The ground-state spin of Ni₉Fe as a 10-site fragment of the kagome lattice

Sites 1, 2, 3, 4, 6…10 are Ni²⁺ (s = 1); site 5 is Fe³⁺ (s = 5/2). H = Σ J Sᵢ·Sⱼ over 12 bonds (model values, cm⁻¹):
J = 20 on 2–5, 5–7
J = 8 on 1–4, 2–3, 3–4, 3–6, 4–6, 6–8, 6–9, 7–8, 8–9, 9–10
Without diagonalizing, which total spin from 1/2 to 23/2 has the least energy E(S)? M is the total Sᶻ.

Bounds are rounded outwards (lower ones down, upper ones up) unless marked “about”. Differences and the percentage come from the printed bounds.

Lieb–Mattis fails on the loop 3–4–6–3, with its 3 antiferromagnetic bonds. A best collinear state turns 2, 4, 7, 9 down and frustrates 3–6, 6–8, for an energy −180 + 2×16 = −148 and |M| = 7/2. Others tie with it at |M| = 3/2.

S(A) sums the spins on the sites A, and a ⊗ b → c gives the sizes of two spins and of their sum. In a coupled state Sᵢ acts as gᵢS(A) (projection theorem), with g = 1 at first. Joining A to B adds the energy K times the product S(A)·S(B), where K = Σ J gᵢgⱼ over the bonds between them:
  Align S(2,7) to 2: g = 1/2.
  Align S(3,8) to 2: g = 1/2.
  S₉ with S₁₀, 1 ⊗ 1 → 0: product (0 − 2 − 2)/2 = −2, K = 8, energy −16.
  S(2,7) with S₅, 2 ⊗ 5/2 → 1/2: product (0.75 − 6 − 8.75)/2 = −7, K = 2×20×(1/2) = 20, energy −140; g scales by (6 − 7)/0.75 = −4/3 and 7/3.
  S₁ with S₄, 1 ⊗ 1 → 0: product (0 − 2 − 2)/2 = −2, K = 8, energy −16.
  S(3,8) with S₆, 2 ⊗ 1 → 1: product (2 − 6 − 2)/2 = −3, K = 2×8×(1/2) = 8, energy −24; g scales by (6 − 3)/2 = 3/2 and −1/2.
  S(2,5,7) with S(3,6,8), 1/2 ⊗ 1 → 3/2: product (3.75 − 0.75 − 2)/2 = 0.5, K = 2×8×(−2/3)×(3/4) = −8, energy −4.
So min E ≤ −2×16 − 140 − 24 − 4 = −200, with S = 3/2 carried by S(2,3,5,6,7,8). A matrix-product state certifies E(3/2) ≤ −210.62. Any sector with a lower bound above that is out.

Split H − 18M into solvable pieces, whose minima add up to a lower bound. M′ is a piece's own M:
  6 S₁·S₄ − 6M′ is least at 1 ⊗ 1 → 0: 6×(−2) − 6×0 = −12; likewise S₉·S₁₀
  8 S₂·S(3,5) is least at 1 ⊗ 7/2 → 5/2: 8×(−4.5) = −36; likewise S₇·S(5,8)
  2 S₄·S(1,3) − 6M′ is least at 1 ⊗ 2 → 2: 2×(−1) − 6×2 = −14; likewise S₉·S(8,10)
  12 S₅·S(2,7) − 18M′ is least at 5/2 ⊗ 2 → 1/2: 12×(−7) − 18×(1/2) = −93
  2 S₆·S(3,8) − 6M′ is least at 1 ⊗ 2 → 2: 2×(−1) − 6×2 = −14
  2 S₆·S(4,9) is least at 1 ⊗ 2 → 1: 2×(−3) = −6
  3 S(3,4,6)² − 6M′ is least at spin 0: 3×0 − 6×0 = 0; likewise S(6,8,9)²
Bonds in several pieces get their full J: 6 + 2 = 8 on 1–4, 3–4, 3–6, 4–6; 12 + 8 = 20 on 2–5 (and bonds equivalent by symmetry). The pieces' fields total 2×6 = 12 on 1, 10; 18 on 2, 5, 7; 3×6 = 18 on 3, 4, 6, 8, 9. The field missing on single spins costs at most 2×6×1 = 12. Subtract the squares' s(s+1) terms, 36. The sum is −2×12 − 2×36 − 2×14 − 93 − 14 − 6 − 12 − 36 = −285, so at M = S, E(S) ≥ −285 + 18S. That reaches −210.62 at S ≈ 4.13, and excludes S ≥ 9/2.

A moment bound minimizes ⟨H⟩ requiring only ⟨O†O⟩ ≥ 0 for spin polynomials O of a given degree (at degree 3, scalars and vectors on connected sites), and that S² acts as S(S+1) in the moments used. Optimality adds two facts about a sector's lowest state: ⟨[H, Sᵢ·Sⱼ×Sₖ]⟩ = 0, and ⟨[O, [H, O]]⟩ ≥ 0 for O = Σ c Sᵢ·Sⱼ. Certified bounds on E(S) (costs are for S = 3/2), with a dash where one wasn't run:
S | multiplets | degree 1 (25 moments, <0.1 s) ≥ | degree 2 (560, 0.4 s) ≥ | + optimality (560, 0.6 s) ≥ | + degree 3 (1498, 2 s) ≥ | trial ≤
1/2 | 1422 | −274.10 | −210.95 | −210.51 | −208.42 | −207.71
3/2 | 2493 | −278.34 | −213.34 | −212.74 | −211.13 | −210.62
5/2 | 2983 | −278.81 | −211.00 | −210.59 | −208.93 | −208.46
7/2 | 2862 | −271.40 | −201.92 | – | – | –
The spins not listed are already excluded.

Degree 1 removes none; degree 2 removes S = 7/2; optimality removes S = 1/2 and 5/2. E(3/2) is enclosed to 0.51 cm⁻¹ (0.24% of 210.62). So the ground state has S = 3/2. The lowest level of another spin lies between −208.93 + 210.62 = 1.69 and −208.46 + 211.13 = 2.67 cm⁻¹ higher. In H − hM, no higher spin crosses before h = 1.69 cm⁻¹, about 1.8 T at g = 2 (0.9337 cm⁻¹ per tesla).

Uncertified mean ⟨Sᶻᵢ⟩ at M = S = 3/2 in the last relaxation (trial state in brackets): 0.30 (0.29) on {1,10}, −0.47 (−0.47) on {2,7}, 0.65 (0.66) on {3,8}, −0.26 (−0.24) on {4,9}, 1.43 (1.43) on {5}, −0.38 (−0.40) on {6}. Over all sites they add up to M, apart from rounding.